Making a bootstrap see the offset charge of two capacitively coupled Josephson junctions

Superconducting islands 1 and 2 and the ground, 0, are joined by the junctions 1–2 and 2–0 (area 0.75). A junction of the default area, 1, has capacitance C and Josephson energy 2, in units of e²/2C. A further capacitance C joins 1–0. H = 4(n − g)ᵀc⁻¹(n − g) + V, where c is the capacitance matrix in units of C, nⱼ = −i ∂/∂φⱼ counts Cooper pairs, with no cut-off, the offset charges are g = (0.1, 0.5), and
  V = −1.5 cos φ₂ − 2 cos(φ₁ − φ₂).
Bound the ground energy E₀.

Bounds, including those on the charging energy, ε and the shift, are rounded outwards (lower ones down, upper ones up). Gaps and percentages come from the printed numbers.

Here c = [2, −1; −1, 1.75], so the charging energy at g = 0 is 2.8n₁² + 3.2n₁n₂ + 3.2n₂². With the offsets it is 2.8n₁² + 3.2n₁n₂ + 3.2n₂² − 2.16n₁ − 3.52n₂ + 0.988. With uⱼ = exp(iφⱼ), n − g has the same commutators as n, so squares alone can't prove more than the ground energy at g = 0. But charges are integers, which makes each of these products P nonnegative:
  n₁(n₁ − 1), n₂(n₂ − 1), (n₁ + n₂)(n₁ + n₂ − 1), (n₁ − n₂)(n₁ − n₂ + 1)

Subtracting
  0.1n₂(n₂ − 1) + 1.1(n₁ + n₂)(n₁ + n₂ − 1)
leaves the charging energy 1.7n₁² + n₁n₂ + 2n₂² − 1.06n₁ − 2.32n₂ + 0.988, which is at least 0.2786 for all real n. Its offset can only raise the energy, so E₀ ≥ 0.2786 + min ε, where ε is the local energy of any exp F under 1.7n₁² + n₁n₂ + 2n₂² + V. Take
  F = 0.4 cos φ₂ + 0.4 cos(φ₁ − φ₂)
  ∂₁F = −0.4 sin(φ₁ − φ₂)
  ∂₂F = −0.4 sin φ₂ + 0.4 sin(φ₁ − φ₂)
  ε = −0.376 − 0.24 cos φ₁ − 0.7 cos φ₂ − 0.92 cos(φ₁ − φ₂) + 0.16 cos 2φ₂ + 0.24 cos(φ₁ − 2φ₂) + 0.216 cos(2φ₁ − 2φ₂)
A sum of squares proves ε ≥ −1.77, so E₀ ≥ −1.4914. With more harmonics,
  F = 0.17 cos φ₁ + 0.54 cos φ₂ + 0.52 cos(φ₁ − φ₂) − 0.02 cos 2φ₂ − 0.02 cos(φ₁ − 2φ₂) − 0.02 cos(2φ₁ − 2φ₂)
  ε = −0.686505 − 0.13836 cos φ₁ − 0.4392 cos φ₂ + 0.022165 cos 2φ₁ + 0.0771 cos(φ₁ + φ₂) − 0.54794 cos(φ₁ − φ₂) + 0.13398 cos 2φ₂ + 0.13848 cos(2φ₁ − φ₂) − 0.0034 cos(φ₁ + 2φ₂) + 0.27876 cos(φ₁ − 2φ₂) − 0.0432 cos 3φ₂ + 0.14666 cos(2φ₁ − 2φ₂) − 0.069 cos(φ₁ − 3φ₂) + 0.0016 cos 4φ₂ − 0.00816 cos(3φ₁ − 2φ₂) − 0.07608 cos(2φ₁ − 3φ₂) + 0.0028 cos(φ₁ − 4φ₂) − 0.05616 cos(3φ₁ − 3φ₂) + 0.00394 cos(2φ₁ − 4φ₂) + 0.00336 cos(3φ₁ − 4φ₂) + 0.00216 cos(4φ₁ − 4φ₂)
Now ε ≥ −1.35, so E₀ ≥ −1.0714. On the charge states (−1, 1), (−1, 2), (0, 0), (0, 1), (1, 0),
  H = [2.428, −0.75, −1, 0, 0; −0.75, 5.308, 0, −1, 0; −1, 0, 0.988, −0.75, 0; 0, −1, −0.75, 0.668, −1; 0, 0, 0, −1, 1.628],
and the vector (0.29, 0.21, 0.69, 1, 0.47) gives E₀ ≤ −0.52.

Level L imposes ⟨O†O⟩ ≥ 0 on products of up to L of V's exponentials, or up to L − 1 and one charge, and ⟨O†PO⟩ ≥ 0 on products of up to L − 1. The duals are checked exactly. The gap is the distance to the best upper bound, relative to the shift E₀(g) − E₀(0) ≈ 0.208.

L | free moments | lower bound without P | with P | gap | seconds
1 | 15 | −1.35 | −1.25 | 2.4 | 0.03
2 | 67 | −0.990 | −0.792 | 0.23 | 0.2
3 | 167 | −0.9569 | −0.7514 | 0.031 | 2
4 | 315 | −0.9538 | −0.7464 | 0.0067 | 25

A trial state with all |nⱼ| ≤ 15 gives E₀ ≤ −0.7450. At g = 0, the last bound without P and a similar trial state put E₀(0) in [−0.9538, −0.9534], so the shift lies in [0.2070, 0.2088]. At level 2 the heaviest term with P is about 1.0 O†PO, with P = (n₁ + n₂)(n₁ + n₂ − 1) and O ≈ 1 − 0.2u₂ − 0.1u₂⁻¹ − 0.1u₁u₂⁻¹ + 0.2u₁⁻¹u₂, rounded to tenths and without any smaller terms.

kept at level 3 (selected cases) | lower bound | part of the full gain
no P | −0.9569 | 0%
only ⟨P⟩ ≥ 0 | −0.8759 | 39.4%
⟨O†PO⟩ with up to one exponential | −0.7728 | 89.6%
only single islands' P | −0.8612 | 46.6%
only P = n₁(n₁ − 1) | −0.9483 | 4.2%
only P = n₂(n₂ − 1) | −0.8617 | 46.3%
only P = (n₁ + n₂)(n₁ + n₂ − 1) | −0.7866 | 82.9%
everything | −0.7514 | 100%

The last optimum without P has ⟨n⟩ = g, and its least ⟨P⟩ is ⟨(n₁ + n₂)(n₁ + n₂ − 1)⟩ = −0.13, which no integer charge allows.

As the first offset varies:

g₁ | E₀, from level 3 and a trial state
0 | [−0.7419, −0.7343]
0.2 | [−0.7746, −0.7710]
0.3 | [−0.8029, −0.7997]
0.4 | [−0.8242, −0.8208]